Free energy of the Ising antiferromagnet on a two-dimensional net with coordination 5 and 6

The infinite net has sites A, B and C in each cell (x,y). The bonds are A–A(1,0), A–B, A–B(1,0), A–C(0,−1), B–B(1,0), B–C, B–C(−1,0), C–C(1,0) and their translates, where a bare letter means cell 0. Each site has a spin + or −, and δᵢⱼ is 1 for equal spins and 0 otherwise. The Boltzmann weight has a factor (3/4)^δᵢⱼ for each bond. Up to a shift of the energy's zero, that is H = −ΣJσᵢσⱼ with βJ = −0.144. Z sums these weights on a box of N sites with free boundaries. Bound p = lim (ln Z)/N, which is −βf per site.

Bounds are rounded outwards (lower ones down, upper ones up). Gaps and percentages come from the printed numbers.

The best product state found is uniform. By Gibbs–Bogoliubov, p is at least any state's entropy plus its mean log weight, here ln 2 + (4/3) ln(3/4), so p ≥ 0.3095.

Order the sites by y, then x, then letter, and write the weight as a product of one factor W per site, which depends on that site and on a few earlier ones, its shield. Summing over the last site turns its W into a number R(shield), and so on backwards, so each site multiplies Z by between min R and max R. Moving a positive factor from some sites in one W to their translates in another leaves p unchanged, and can make R more even. Each site is numbered 0, and its shield 1, 2, … is the first k of its list, but always includes those before the semicolon, with which it interacts.
A: A(−1,0), C(0,−1); C(−1,0), C(1,−1), B(−1,0), C(2,−1), C(3,−1), C(4,−1), C(5,−1), C(−2,0), C(6,−1)
B: A, C(−1,0), B(−1,0), A(−1,0); C(1,−1), C(2,−1), C(3,−1), C(−2,0), C(4,−1), C(−3,0), C(5,−1)
C: B, C(−1,0); A, C(1,−1), C(2,−1), C(−2,0), C(3,−1), C(4,−1), C(−3,0), C(5,−1), C(−4,0)
Shield states are listed up to reversing all spins.

With nothing moved, only the sites that interact with site 0 matter.
A: W = (3/4)^(δ₀₁ + δ₀₂), so R(++) = 9/16 + 1 = 25/16, R(+−) = 2×3/4 = 3/2.
B: W = (3/4)^(δ₀₁ + δ₀₂ + δ₀₃ + δ₀₄), so R(++++) = 81/256 + 1 = 337/256, R(++−−) = R(+−+−) = R(+−−+) = 2×9/16 = 9/8, and otherwise R = 75/64.
C: W = (3/4)^(δ₀₁ + δ₀₂), so R(++) = 9/16 + 1 = 25/16, R(+−) = 2×3/4 = 3/2.
Hence 3/2 × 9/8 × 3/2 ≤ e^(3p) ≤ 25/16 × 337/256 × 25/16, and 0.309 ≤ p ≤ 0.390.

At k = 2, move factors from 1,4 of B to 0,1 of A; 3,4 of B to 0,1 of B; 2,3 of B to 0,1 of C and 1,2 of C to 0,2 of B.
A: W = (3/4)^(δ₀₁ + δ₀₂) · (27/26)^δ₀₁, so R(++) = 243/416 + 1 = 659/416, R(+−) = 81/104 + 3/4 = 159/104.
B: W = (3/4)^(δ₀₁ + δ₀₂ + δ₀₃ + δ₀₄) · (26/27)^δ₁₄ · (15/14)^(δ₀₁ − δ₃₄) · (30/31)^δ₂₃ · (26/25)^δ₀₂, so R(++++) = 1.176, R(+++−) = 1.181, R(++−+) = 1.175, R(++−−) = 1.110, R(+−++) = 1.107, R(+−+−) = 0.603 + 0.585 = 1.188, R(+−−+) = 0.562 + 0.545 = 1.107, R(+−−−) = 1.122.
C: W = (3/4)^(δ₀₁ + δ₀₂) · (31/30)^δ₀₁ · (25/26)^δ₁₂, so R(++) = 465/832 + 25/26 = 1265/832, R(+−) = 31/40 + 3/4 = 61/40.
Hence, rounding outwards, 159/104 × 1.106 × 1265/832 ≤ e^(3p) ≤ 659/416 × 1.188 × 61/40, and 0.314 ≤ p ≤ 0.352.

At k = 4, move factors from 1,2 of A to 0,4 of A; 1,2 of B to 0,3 of A; 1,4 of B to 0,1 of A; 3,4 of B to 0,1 of B; 2,3 of B to 0,1 of C; 2,4 of B to 0,3 of C and 1,2 of C to 0,2 of B.
A: W = (3/4)^(δ₀₁ + δ₀₂) · (34/33)^(δ₀₄ − δ₁₂) · (35/34)^δ₀₃ · (30/29)^δ₀₁, so R(++++) = 0.599 + 0.971 = 1.570, R(+++−) = 1.581, R(++−+) = 1.581, R(++−−) = 0.565 + 1.029 = 1.594, R(+−++) = 1.573, R(+−+−) = 1.571, R(+−−+) = 1.571, R(+−−−) = 1.571.
B: W = (3/4)^(δ₀₁ + δ₀₂ + δ₀₃ + δ₀₄) · (34/35)^δ₁₂ · (29/30)^(δ₁₄ + δ₂₄) · (25/24)^(δ₀₁ + δ₀₂ − δ₃₄) · (27/28)^δ₂₃, so R(++++) = 0.2885 + 0.8403 ≈ 1.129, R(+++−) = 0.4288 + 0.7026 ≈ 1.131, R(++−+) = 0.4155 + 0.6808 ≈ 1.096, R(++−−) = 0.569 + 0.525 = 1.094, R(+−++) = R(+−+−) = 0.408 + 0.725 = 1.133, R(+−−+) = R(+−−−) = 2×0.546 = 1.092.
C: W = (3/4)^(δ₀₁ + δ₀₂) · (28/27)^δ₀₁ · (30/29)^δ₀₃ · (24/25)^δ₁₂, so R(++++) = R(+++−) = 84/145 + 24/25 = 1116/725, R(++−+) = R(++−−) = 14/25 + 144/145 = 1126/725, R(+−++) = R(+−+−) = 70/87 + 3/4 = 541/348, R(+−−+) = R(+−−−) = 7/9 + 45/58 = 811/522.
Hence, rounding outwards, 1.569 × 1.092 × 1116/725 ≤ e^(3p) ≤ 1.595 × 1.133 × 541/348, and 0.323 ≤ p ≤ 0.345.

Next, arbitrary moved factors are optimized for each side separately, the lower one by a local search. The upper bound is then the Markov entropy decomposition, which replaces the entropy per site by that of a site given its shield. Gaps are relative to Δ = p − 0.3096, the gain over uniformly random states, which is 0.0242 at the midpoint of the best bounds.
k | shield states | p ≥ | p ≤ | gap/Δ | time
2 | 12 | 0.317 | 0.350 | 136% | 0.1 s
3 | 16 | 0.322 | 0.345 | 95% | 0.09 s
4 | 24 | 0.327 | 0.340 | 54% | 0.1 s
5 | 48 | 0.3332 | 0.3345 | 5.4% | 0.1 s
7 | 192 | 0.333822 | 0.333865 | 0.18% | 0.2 s
9 | 768 | 0.3338390 | 0.3338472 | 0.034% | 0.8 s
11 | 3,072 | 0.33384275 | 0.33384349 | 0.0031% | 13 s

Adding B(−1,0) for A, C(1,−1) for B and C(2,−1) for C at k = 5 divides the gap by 10, while adding C(−1,0) for A and A for C at k = 3 removes 30% of it. The Bethe approximation, 0.3371, lies 13% of Δ above the best upper bound. At k = 7, the upper bound is 0.390 with nothing moved, no better with one-site factors, 0.334016 with pairs, no better with triples and 0.333865 with four-site factors, as with all factors.

The local distribution that attains the k = 11 upper bound has, uncertified, ⟨δᵢⱼ⟩ = 0.440, against 0.500 in the product state. With the weight (3/4)^(δᵢⱼ) changed to w^(δᵢⱼ), the bounds on p are these.
w | product state ≥ | k = 7 ≥ | k = 7 ≤
2/5 | −0.481 | −0.3295 | −0.3245
3/5 | 0.012 | 0.08238 | 0.08288
2/3 | 0.152 | 0.19855 | 0.19875
3/4 | 0.309 | 0.333822 | 0.333865
4/5 | 0.395 | 0.410606 | 0.410620
5/6 | 0.450 | 0.4602306 | 0.4602360
10/11 | 0.566 | 0.56895922 | 0.56895948